Beyond T2 with three-electron density matrices: singlet isodiazene (H₂NN), (6e, 6o)

The model geometry, chosen for the singlet, is planar C2v, with these bond lengths in Å: N1–N2 1.20; N1–H1, N1–H2 1.05. Angle: H1–N1–H2 111°. H is the Coulomb Hamiltonian of 6 electrons in the 6 natural orbitals of a ¹A₁ CASSCF/cc-pVDZ solution, with 5 inner orbitals (4 a₁, 1 b₂) kept full. This finite model is defined by its integrals in double precision, and its lower bounds say nothing about the continuum.

Orbitals (C2v labels; main atomic weights):
1 (a₁): σ(N–H); H 1s 35%, N1 2s 32%, N1 2p 32%
2 (b₂): σ(N–H); N1 2p 57%, H 1s 42%
3 (b₁): π(N1–N2); N1 2p 72%, N2 2p 28%
4 (b₁): π*(N1–N2); N2 2p 59%, N1 2p 25%, non-valence 16%
5 (a₁): σ*(N–H); H 1s 60%, N1 2s 19%
6 (b₂): σ*(N–H); H 1s 52%, N1 2p 33%, non-valence 10%

The determinant Φ with occupations |222000⟩ lies at −109.9739 hartree. E is H's lowest singlet eigenvalue, in millihartree (mEh) from there, and −E will be called the correlation energy. How much of the gap that the two-electron conditions leave do the four three-electron conditions close, and which of them matter?

Energy bounds are rounded outwards (lower ones down, upper ones up). The gaps and percentages that follow come from the printed numbers.

⟨H⟩ is linear in the one- and two-electron density matrices (the moments), so its minimum under conditions that every state obeys is a lower bound, here certified in interval arithmetic. The minimizing moments are called the optimum. With annihilators a, occupations n = a†a and their total N, ⟨B†B⟩ ≥ 0 for any linear combination B of monomials aa (D), a†a† (Q) or a†a (G). For aaa (T1) or a†aa (T2), the three-electron terms cancel in ⟨B†B + BB†⟩ ≥ 0. The moments are spin-invariant, and obey the sum rules ⟨X(N − 6)⟩ = ⟨XS_z⟩ = 0 for X = 1 or a†a.

Full CI (55 ¹A₁ functions) gives a state Ψ with the leading weights |222000⟩ 0.957, |220200⟩ 0.017, |112011⟩ 0.0075, |202002⟩ 0.0042, |121110⟩ 0.0042, |022020⟩ 0.0035. Ψ proves E ≤ −80.7325 and is numerically exact, so a lower bound's gap to that is its own slack. With two-electron moments alone:
conditions | E ≥ | gap | gap over −E | seconds
DQG | −85.93 | 5.1975 | 6.4% | 0.1
DQG+T1 | −81.972 | 1.2395 | 1.5% | 0.2
DQG+T1+T2 | −80.9298 | 0.1973 | 0.24% | 0.5

T1 and T2 each ask only that a sum of two squares be positive. With three-electron moments as further unknowns, each square can be held positive alone: ⟨B†B⟩ ≥ 0 for B of type aaa (D3) and a†a†a† (Q3), which add up to T1, and a†aa (E3) and a†a†a (F3), which add up to T2. The sum rules, now also with X = a†a†aa, tie the 20 electron triples to the 15 pairs. The unknowns grow from 120 to 835, and the new conditions are matrices of these sizes, by spatial symmetry.
operators | a₁ | a₂ | b₁ | b₂
D3, Q3, spin 1/2 | 18 | 16 | 18 | 18
D3, Q3, spin 3/2 | 4 | 8 | 4 | 4
E3, F3, spin 1/2 | 56 | 48 | 56 | 56
E3, F3, spin 3/2 | 22 | 24 | 22 | 22

Each line below adds some of them to DQG+T1+T2. An eigenvalue is the least value of a condition's mean square over B with coefficients of norm 1, and the last column has those below −10⁻⁵ of the conditions left out, at the optimum found. That optimum is uncertified. Its three-electron moments do not enter ⟨H⟩ and need not be unique, so one violated inequality can sometimes be mended at no cost, even where the whole condition cannot.
added | E ≥ | gap over −E | share of the DQG+T1+T2 gap closed | seconds | eigenvalues
D3 and Q3 | −80.9295 | 0.24% | 0.2% | 1.4 | E3 −0.00093, F3 −0.0010
E3 | −80.7473 | 0.018% | 92% | 1.8 | Q3 −0.00004, F3 −0.00010
F3 | −80.7467 | 0.018% | 93% | 1.6 | D3 −0.00005, E3 −0.00008
E3 and F3 | −80.7348 | 0.0028% | 99% | 1.9 | –
all four | −80.7347 | 0.0027% | 99% | 2.4 | –

With D3 and Q3, the optimum violates F3, for example on orbitals 1 [σ(N–H)], 3 [π(N1–N2)], 4 [π*(N1–N2)] and 5 [σ*(N–H)]. Take B₁ = a†₄↑a†₅↑a₁↓ and B₂ = a†₃↑a†₅↑a₅↓.
rounded mean of | Ψ | optimum
B₁†B₁ = n₁↓(1−n₄↑)(1−n₅↑) = n₁↓ − n₁↓n₄↑ − n₁↓n₅↑ + n₁↓n₄↑n₅↑ | 0.96424 | 0.96387
B₂†B₂ = (1−n₃↑)(1−n₅↑)n₅↓ | 0.00151 | 0.00140
B₁†B₂ = (1−n₅↑)a†₁↓a†₃↑a₅↓a₄↑ | 0.03683 | 0.03741
In the last column the cross term's size exceeds the Cauchy–Schwarz limit √(0.96387×0.00140) = 0.03673. For B = B₁ − 24B₂, ⟨B†B⟩ = 0.96387 + 576×0.00140 − 48×0.03741 = −0.02541, against 0.06616 in Ψ. T2 lets this pass, because the optimum's ⟨BB†⟩ is about 3.0, which makes up for it. Imposing this 2×2 block alone gains next to nothing.

With E3, the optimum violates F3, for example on orbitals 1, 2 [σ(N–H)], 3 [π(N1–N2)], 4 [π*(N1–N2)] and 6 [σ*(N–H)]. Take B₁ = a†₆↑a†₆↓a₁↓, B₂ = a†₄↑a†₄↓a₁↓, B₃ = a†₃↑a†₃↓a₁↓ and B₄ = a†₂↑a†₂↓a₁↓.
rounded mean of | Ψ | optimum
B₁†B₁ = n₁↓(1−n₆↑)(1−n₆↓) = n₁↓ − n₁↓n₆↑ − n₁↓n₆↓ + n₁↓n₆↑n₆↓ | 0.978018 | 0.978004
B₂†B₂ = n₁↓(1−n₄↑)(1−n₄↓) | 0.967207 | 0.967196
B₃†B₃ = n₁↓(1−n₃↑)(1−n₃↓) | 0.017057 | 0.017034
B₄†B₄ = n₁↓(1−n₂↑)(1−n₂↓) | 0.006188 | 0.006164
B₁†B₂ = n₁↓a†₄↑a†₄↓a₆↓a₆↑ | 0.000898 | 0.000901
B₁†B₃ = n₁↓a†₃↑a†₃↓a₆↓a₆↑ | −0.005275 | −0.005299
B₁†B₄ = n₁↓a†₂↑a†₂↓a₆↓a₆↑ | −0.065137 | −0.065161
B₂†B₃ = n₁↓a†₃↑a†₃↓a₄↓a₄↑ | −0.127906 | −0.127900
B₂†B₄ = n₁↓a†₂↑a†₂↓a₄↓a₄↑ | −0.003249 | −0.003237
B₃†B₄ = n₁↓a†₂↑a†₂↓a₃↓a₃↑ | 0.001170 | 0.001214
For B = B₁ − 10B₂ − 77B₃ + 19B₄, the last column gives ⟨B†B⟩ = 0.978004 + 100×0.967196 + 5929×0.017034 + 361×0.006164 − 20×0.000901 + 154×0.005299 − 38×0.065161 − 1540×0.127900 + 380×0.003237 − 2926×0.001214 = −0.048802, against 0.218683 in Ψ. T2 lets this pass, because the optimum's ⟨BB†⟩ is about 47, which makes up for it. Imposing this 4×4 block alone gains next to nothing.

The optima can be compared with Ψ. In this selection, n with no arrow counts both spins, and S is an orbital's spin.
rounded mean of | Ψ | all four | DQG+T1+T2 | DQG
n₁ | 1.979 | 1.979 | 1.979 | 1.976
n₂ | 1.976 | 1.976 | 1.976 | 1.976
n₃ | 1.958 | 1.958 | 1.957 | 1.953
n₄ | 0.042 | 0.042 | 0.043 | 0.047
n₅ | 0.023 | 0.023 | 0.023 | 0.024
n₆ | 0.021 | 0.021 | 0.021 | 0.024
a†₄↑a†₄↓a₃↓a₃↑ | −0.129 | −0.129 | −0.129 | −0.137
a†₆↑a†₆↓a₂↓a₂↑ | −0.066 | −0.066 | −0.066 | −0.078
a†₅↑a†₅↓a₁↓a₁↑ | −0.060 | −0.060 | −0.060 | −0.066
S₂·S₆ | −0.005 | −0.005 | −0.005 | −0.004
S₁·S₂ | −0.005 | −0.005 | −0.005 | −0.002

So −80.7347 ≤ E ≤ −80.7325. The three-electron conditions divide the gap by about 0.1973/0.0022 = 90, for 4.8 times the run time.